Proving Temple's hypothesis for ¹Σ⁺, ³Σ⁺ and ³Π in LiH₅⁶⁺ (line, R = 1.5 bohr)

Two electrons move in the continuum around fixed nuclei: Li, H(1), H(2), H(3), H(4) and H(5) lie on a line in that order, with spacing R, where R = 1.5. In atomic units Ĥ = h₁ + h₂ + 1/r₁₂, with h = −∇²/2 − 3/r_Li − 1/r_H(1) − 1/r_H(2) − 1/r_H(3) − 1/r_H(4) − 1/r_H(5). Energies omit the nuclear repulsion, 4·1/1.5 + 3/1.5 + 3·1/3 + 3/3 + 2·1/4.5 + 3/4.5 + 1/6 + 3/6 + 3/7.5 ≈ 8.844. The point group is C∞v, of whose rotations about the z axis only multiples of 45° are used to sort the states. In each of the sectors ¹Σ⁺ (totally symmetric), ³Σ⁺ and ³Π (transforming like x), the levels are E₀ ≤ E₁ ≤ …, with each multiplet counted once. How much repulsion must a bound on E₁ keep for Temple's inequality to bound E₀?

Bounds are rounded outwards (lower ones and ρ down, upper ones up). Gaps and widths come from the printed numbers, and the gaps are rounded up.

For a normalized ψ of K symmetrized correlated Gaussians, λ = ⟨Ĥ⟩ is an upper bound and r = (Ĥ − λ)ψ is the residual. If λ < ρ ≤ E₁, then (Ĥ − E₀)(Ĥ − ρ) ≥ 0, which gives Temple's E₀ ≥ λ − ‖r‖²/(ρ − λ). Even with half its kinetic energy, h is certified to stay above −13.9. So with T the electrons' kinetic energy and any s > 0, Ĥ + c ≥ (T + s)/2 for c = 27.8 + s/2. Dividing the product by Ĥ + c discounts the residual's short wavelengths, and gives the weighted bound E₀ ≥ λ − μ(ρ + c)/(ρ − λ) for a certified μ ≥ 2⟨r|(T + s)⁻¹|r⟩. Both norms are rounded up far enough to cover the rounding of λ.

The states of h below −1.58 are counted by the eigenvalues above 1 of its Birman–Schwinger kernel. Expanding that in 2310 Sturmians, with a bound on the rest, shows that eigenvalue number 18 is at most 0.988, so there are only 17: 9×σ + 3×π + δ. Gaussian orbitals |i⟩ approximate those, and π + 5×σ more, marked °, allow for correlation. Bounds on their residuals prove h ≥ Σ eᵢ|i⟩⟨i| − 1.58(1 − P), where P projects on all 24. These are the main ones used below, with their radius about the centre of charge, their mean inverse distance from each kind of centre (which shows where they sit) and their e:

orbital | √⟨r²⟩ | ⟨1/r_Li⟩ | ⟨1/r_H(1)⟩ | ⟨1/r_H(2)⟩ | ⟨1/r_H(3)⟩ | ⟨1/r_H(4)⟩ | ⟨1/r_H(5)⟩ | e
1σ | 2.83 | 2.98 | 0.69 | 0.34 | 0.22 | 0.17 | 0.13 | −6.040
2σ | 1.58 | 0.61 | 1.21 | 0.87 | 0.45 | 0.26 | 0.19 | −3.565
3σ | 2.13 | 0.37 | 0.57 | 0.70 | 0.99 | 0.61 | 0.32 | −3.133
4σ | 2.88 | 0.34 | 0.47 | 0.69 | 0.58 | 0.87 | 0.51 | −2.730
1π | 2.7 | 0.74 | 0.64 | 0.40 | 0.26 | 0.19 | 0.15 | −2.582
5σ | 3.5 | 0.44 | 0.42 | 0.46 | 0.58 | 0.51 | 0.55 | −2.276
6σ | 3.5 | 0.68 | 0.44 | 0.37 | 0.32 | 0.26 | 0.26 | −2.248
2π | 2.4 | 0.39 | 0.44 | 0.54 | 0.47 | 0.32 | 0.22 | −2.147
7σ | 3.2 | 0.40 | 0.51 | 0.41 | 0.34 | 0.27 | 0.21 | −1.893
3π | 3.2 | 0.33 | 0.37 | 0.39 | 0.44 | 0.42 | 0.30 | −1.830
9σ | 3.8 | 0.29 | 0.37 | 0.35 | 0.37 | 0.48 | 0.33 | −1.621
4π° | 3.2 | 1.25 | 0.56 | 0.32 | 0.22 | 0.17 | 0.14 | −1.378
11σ° | 3.0 | 0.73 | 0.50 | 0.58 | 0.51 | 0.83 | 0.33 | −1.020

Without repulsion a configuration has its bare energy, the sum of its e. A state with an electron outside P is only known to lie above −6.040 − 1.58 = −7.620, a ceiling on every bound from these orbitals. Bazley's projection restores part of the repulsion: by Cauchy–Schwarz, 1/r₁₂ is at least the operator that is (Q r₁₂ Q)⁻¹ on a set Q of configurations and 0 elsewhere, so that replacement lowers every level. A bound is set either by an eigenvalue of the matrix inside Q or by something left outside. Q starts from the lowest two configurations. Each later step adds the lowest one outside if that holds the bound down, and otherwise the one that gains most at that step. The first few give a certificate: with their bare energies D on a diagonal and a rounded matrix M ≥ Q r₁₂ Q, completing squares in D + M⁻¹ − x leaves as many negative ones as there are eigenvalues below x. That is done with the exact M⁻¹ and shown rounded, without terms under 0.0005, and rounding M and x can leave it a little below the table's row for the same configurations. The conclusions use each table's last row, and not these short certificates. Each table also shows how far below λ the two bounds on E₀ fall with that ρ, rounded up.

¹Σ⁺ has 14·15/2 (σ⊗σ) + 4·5/2 (π⊗π) + 1·2/2 (δ⊗δ) = 116 configurations. With K = 256 (88 s), λ = −10.3778061, ‖r‖² = 0.299, s = 10, c = 32.8 and μ = 6.33×10⁻⁷.

added to Q | its bare energy | ρ set by | ρ | ρ − λ | Temple gap | weighted gap
nothing |  | 1σ 2σ | −9.605 | 0.7728061 | 0.387 | 0.0000190
(1σ)² | −6.040 − 6.040 = −12.080 | 1σ 2σ | −9.605 | 0.7728061 | 0.387 | 0.0000190
1σ 2σ | −6.040 − 3.565 = −9.605 | 1σ 3σ | −9.173 | 1.2048061 | 0.249 | 0.0000125
1σ 3σ | −6.040 − 3.133 = −9.173 | Q's matrix | −9.143 | 1.2348061 | 0.243 | 0.0000122
(2σ)² | −3.565 − 3.565 = −7.130 | Q's matrix | −9.141 | 1.2368061 | 0.242 | 0.0000122
1σ 4σ | −6.040 − 2.730 = −8.770 | Q's matrix | −9.140 | 1.2378061 | 0.242 | 0.0000121
1σ 7σ | −6.040 − 1.893 = −7.933 | Q's matrix | −9.139 | 1.2388061 | 0.242 | 0.0000121
all 116 |  | Q's matrix | −9.129 | 1.2488061 | 0.240 | 0.0000120

Dropping the repulsion already gives ρ > λ. For the first three, with x = −9.143:

rows of M | rows of M⁻¹, to four decimals | diagonal of D + M⁻¹ − x
0.738  −0.134  −0.072 | 1.3782  0.1026  0.0470 | −1.5588
−0.134  2.181  −0.832 | 0.1026  0.5065  0.1092 | 0.0445
−0.072  −0.832  3.926 | 0.0470  0.1092  0.2787 | 0.2487

The quadratic form is about −1.559(v₁ − 0.066v₂ − 0.030v₃)² + 0.250(v₃ + 0.449v₂)² + 0.0008v₂². Outside Q nothing is below 1σ 4σ at −8.770, so E₁ ≥ −9.143.

³Σ⁺ has 14·13/2 (σ⊗σ) + 4·3/2 (π⊗π) = 97 configurations. With K = 256 (71 s), λ = −9.14016, ‖r‖² = 0.458, s = 10, c = 32.8 and μ = 1.89×10⁻⁵.

added to Q | its bare energy | ρ set by | ρ | ρ − λ | Temple gap | weighted gap
nothing |  | 1σ 3σ | −9.173 | −0.03284 | no bound | no bound
1σ 2σ | −6.040 − 3.565 = −9.605 | Q's matrix | −9.158 | −0.01784 | no bound | no bound
1σ 3σ | −6.040 − 3.133 = −9.173 | Q's matrix | −8.864 | 0.27616 | 1.66 | 0.00164
1σ 4σ | −6.040 − 2.730 = −8.770 | Q's matrix | −8.853 | 0.28716 | 1.60 | 0.00158
1σ 5σ | −6.040 − 2.276 = −8.316 | Q's matrix | −8.851 | 0.28916 | 1.59 | 0.00157
1σ 9σ | −6.040 − 1.621 = −7.661 | Q's matrix | −8.851 | 0.28916 | 1.59 | 0.00157
1σ 11σ° | −6.040 − 1.020 = −7.060 | Q's matrix | −8.850 | 0.29016 | 1.58 | 0.00157
all 97 |  | Q's matrix | −8.841 | 0.29916 | 1.54 | 0.00152

In this order it takes two configurations to lift ρ above λ. For the first three, with x = −8.855:

rows of M | rows of M⁻¹, to four decimals | diagonal of D + M⁻¹ − x
2.25  −0.80  −0.23 | 0.4918  0.1170  0.0559 | −0.2582
−0.80  3.96  −1.25 | 0.1170  0.3038  0.0876 | −0.0142
−0.23  −1.25  4.64 | 0.0559  0.0876  0.2419 | 0.3269

The quadratic form is about 0.327(v₃ + 0.171v₁ + 0.268v₂)² − 0.268(v₁ − 0.381v₂)² + 0.0012v₂². Outside Q nothing is below 1σ 5σ at −8.316, so E₁ ≥ −8.855, against the table's −8.853.

³Π has 14·4 (σ⊗π) + 4·1 (π⊗δ) = 60 configurations. With K = 128 (36 s), λ = −8.0462, ‖r‖² = 0.688, s = 10, c = 32.8 and μ = 0.000121. This ψ also reaches ³Φ, which Bazley's bound puts above −7.620.

added to Q | its bare energy | ρ set by | ρ | ρ − λ | Temple gap | weighted gap
nothing |  | 1σ 2π | −8.187 | −0.1408 | no bound | no bound
1σ 1π | −6.040 − 2.582 = −8.622 | Q's matrix | −8.067 | −0.0208 | no bound | no bound
1σ 2π | −6.040 − 2.147 = −8.187 | 1σ 3π | −7.870 | 0.1762 | 3.91 | 0.0172
1σ 3π | −6.040 − 1.830 = −7.870 | Q's matrix | −7.854 | 0.1922 | 3.58 | 0.0158
1σ 4π° | −6.040 − 1.378 = −7.418 | Q's matrix | −7.847 | 0.1992 | 3.46 | 0.0152
1π 6σ | −2.582 − 2.248 = −4.830 | Q's matrix | −7.846 | 0.2002 | 3.44 | 0.0151
6σ 4π° | −2.248 − 1.378 = −3.626 | Q's matrix | −7.845 | 0.2012 | 3.42 | 0.0151
all 60 |  | Q's matrix | −7.840 | 0.2062 | 3.34 | 0.0147

In this order it takes two configurations to lift ρ above λ. For the first three, with x = −7.854:

rows of M | rows of M⁻¹, to four decimals | diagonal of D + M⁻¹ − x
1.801  −0.514  −0.106 | 0.5859  0.0992  0.0401 | −0.1821
−0.514  3.498  −1.140 | 0.0992  0.3292  0.0883 | −0.0038
−0.106  −1.140  4.368 | 0.0401  0.0883  0.2530 | 0.2370

The quadratic form is about 0.237(v₃ + 0.169v₁ + 0.373v₂)² − 0.189(v₁ − 0.446v₂)² + 0.0009v₂². Outside Q nothing is below the ceiling at −7.620, so E₁ ≥ −7.854.

Below, E₀ is enclosed by λ and the smallest gap. Separate Ritz calculations bound E₁ from above. The width of E₀'s enclosure is given relative to the ionization energy (the ion's ground energy, from a separate trial function, less this level's upper bound: −6.037 + 10.377 = 4.340 for ¹Σ⁺, −6.037 + 9.140 = 3.103 for ³Σ⁺, −6.037 + 8.046 = 2.009 for ³Π).

sector | leading configurations of E₀ → E₁ (uncertified) | E₀ | width | E₁ | E₁ − E₀
¹Σ⁺ | (1σ)² (95%) → 1σ 2σ (71%) | [−10.3778181, −10.3778061] | 0.00028% | [−9.129, −9.113] | [1.248, 1.265]
³Σ⁺ | 1σ 2σ (82%) → 1σ 3σ (72%) | [−9.14168, −9.14016] | 0.049% | [−8.841, −8.829] | [0.299, 0.313]
³Π | 1σ 1π (72%) → 1σ 2π (56%) | [−8.0609, −8.0462] | 0.73% | [−7.84, −7.817] | [0.206, 0.244]

The second Ritz value of ψ's Gaussians, −9.103 in ¹Σ⁺, is above E₁ and would be a false ρ. The lowest triplet is ³Σ⁺, as the same methods give ³Π ≥ −8.0609 and at least −7.620 in every other sector.